Periodic minorants for the fluxonium potential 4φ² − cos φ − 0.1 cos 2φ

A Josephson junction shunted by an inductor, at zero flux, has H = 4n² + V in units of its charging energy, with V = 4φ² − cos φ − 0.1 cos 2φ. Here n = −i d/dφ, and φ runs over the whole line. Bound the two lowest levels, E₀ and E₁.

Bounds, including those on π² and E₁ − E₀, are rounded outwards (lower ones down, upper ones up). Gaps come from the printed numbers.

Replacing the cosines by −1.1 leaves an oscillator of frequency 8, so E₀ ≥ 2.90 and E₁ ≥ 10.90. To do better, take a whole number M, put z = cos(φ/M), and keep the first J of the positive terms in φ² = M²[2(1 − z) + (1/3)(1 − z)² + (4/45)(1 − z)³ + …], for |φ| ≤ πM. Neumann cuts at ±πM only lower the levels, so in each parity the lesser of the inner level and the least V outside is a lower bound. With M = 1, V > 38.1 outside, as π² > 9.8, and J = 1 gives V ≥ −0.2z² − 9z + 8.1 inside. The inner problem's lowest even and odd states ψ have the sign of a factor G, so μₜ = ∫zᵗGψ dφ are moments of a positive measure (Handy and Bessis). Write (H − E)Gh(z) = GR, with primes for d/dz. Then ∫GRψ dφ = 0 is their recursion.
For E₀, with G = 1 and μ₀ = 1:
  R = (4z² − 4)h″ + 4zh′ + (−0.2z² − 9z + 8.1 − E)h
  −0.2μₜ₊₂ − 9μₜ₊₁ + [0.1(40t² + 81) − E]μₜ − 4t(t − 1)μₜ₋₂ = 0
  μ₂ = 40.5 − 5E − 45μ₁
  μ₃ = −1822.5 + 225E + 2085.5μ₁ − 5Eμ₁
  μ₄ = 86852.75 − 10930E + 25E² − 99270μ₁ + 450Eμ₁
At E = 2.926,
  h = z⁴ + 6z³ + 25.5z² + 54.5z + 39.67
  h′ = 4z³ + 18z² + 51z + 54.5
  h″ = 12z² + 36z + 51
  R = −0.2z⁶ − 10.2z⁵ + 10.074z⁴ + 6.644z³ − 6.497z² − 1.047z + 1.25258
R is positive for −1 < z < 1. As h > 0 too, the local energy E + R/h exceeds E, and E₀ > 2.926 (Barta).
For E₁, with G = sin(φ/2) and μ₀ = 1:
  R = (4z² − 4)h″ + (8z + 4)h′ + (−0.2z² − 9z + 9.1 − E)h
  −0.2μₜ₊₂ − 9μₜ₊₁ + [0.1(40t² + 40t + 91) − E]μₜ + 4tμₜ₋₁ − 4t(t − 1)μₜ₋₂ = 0
  μ₂ = 45.5 − 5E − 45μ₁
  μ₃ = −2027.5 + 225E + 2110.5μ₁ − 5Eμ₁
  μ₄ = 98727.75 − 11180E + 25E² − 102380μ₁ + 450Eμ₁
At E = 10.143,
  h = z⁴ + 8z³ + 40z² + 105z + 95.52
  h′ = 4z³ + 24z² + 80z + 105
  h″ = 12z² + 48z + 80
  R = −0.2z⁶ − 10.6z⁵ − 1.043z⁴ + 10.656z³ + 2.176z² − 1.195z + 0.37264
R is positive for −1 < z < 1, with minimum 0.13 at z ≈ −0.713. Also h > 0, so E₁ > 10.143.

The table has the best bounds found for other M and J too, each with an exactly checked h. Diagonalization guides the choice of M, E and the highest moment, and the times leave out the lower orders run first. The gap is from E₀'s lower bound to its best upper bound, which is given below, relative to E₁ − E₀ ≈ 8.46.

M | J | highest moment in either parity | E₀ ≥ | E₁ ≥ | gap | seconds
1 | 1 | 8 | 2.93 | 10.15 | 0.029 | 0.2
1 | 2 | 8 | 3.115 | 11.13 | 0.0074 | 0.2
2 | 1 | 12 | 3.120 | 11.33 | 0.0068 | 0.2
2 | 3 | 16 | 3.17730 | 11.6310 | 6.2×10⁻⁵ | 0.3
3 | 4 | 24 | 3.1778161 | 11.635695 | 6.6×10⁻⁷ | 0.5
4 | 8 | 32 | 3.1778205 | 11.6357410713 | 1.4×10⁻⁷ | 1

For M = 2 and J = 3 the potential is (−72z⁴ − 128z³ + 756z² − 4224z + 3569)/90. Moments up to z⁴, z⁸, z¹² and z¹⁶ give E₀ ≥ −1.2, 3.02, 3.17697 and 3.17730.

From above, a Gaussian of variance v, and φ times it, have the energies
  1/v + 4v − exp(−0.5v) − 0.1 exp(−2v)
  3/v + 12v − (1 − v) exp(−0.5v) − 0.1(1 − 4v) exp(−2v)

oscillator states of each parity | v | E₀ ≤ | E₁ ≤
1 | 0.5 | 3.1845 | 11.648
4 | 0.5 | 3.1778221 | 11.6357429
12 | 0.5 | 3.1778217 | 11.6357410737
45 | 0.2 | 3.1778217 | 11.6357410742

So the best bounds put the transition energy E₁ − E₀ in [8.45791937, 8.45792058].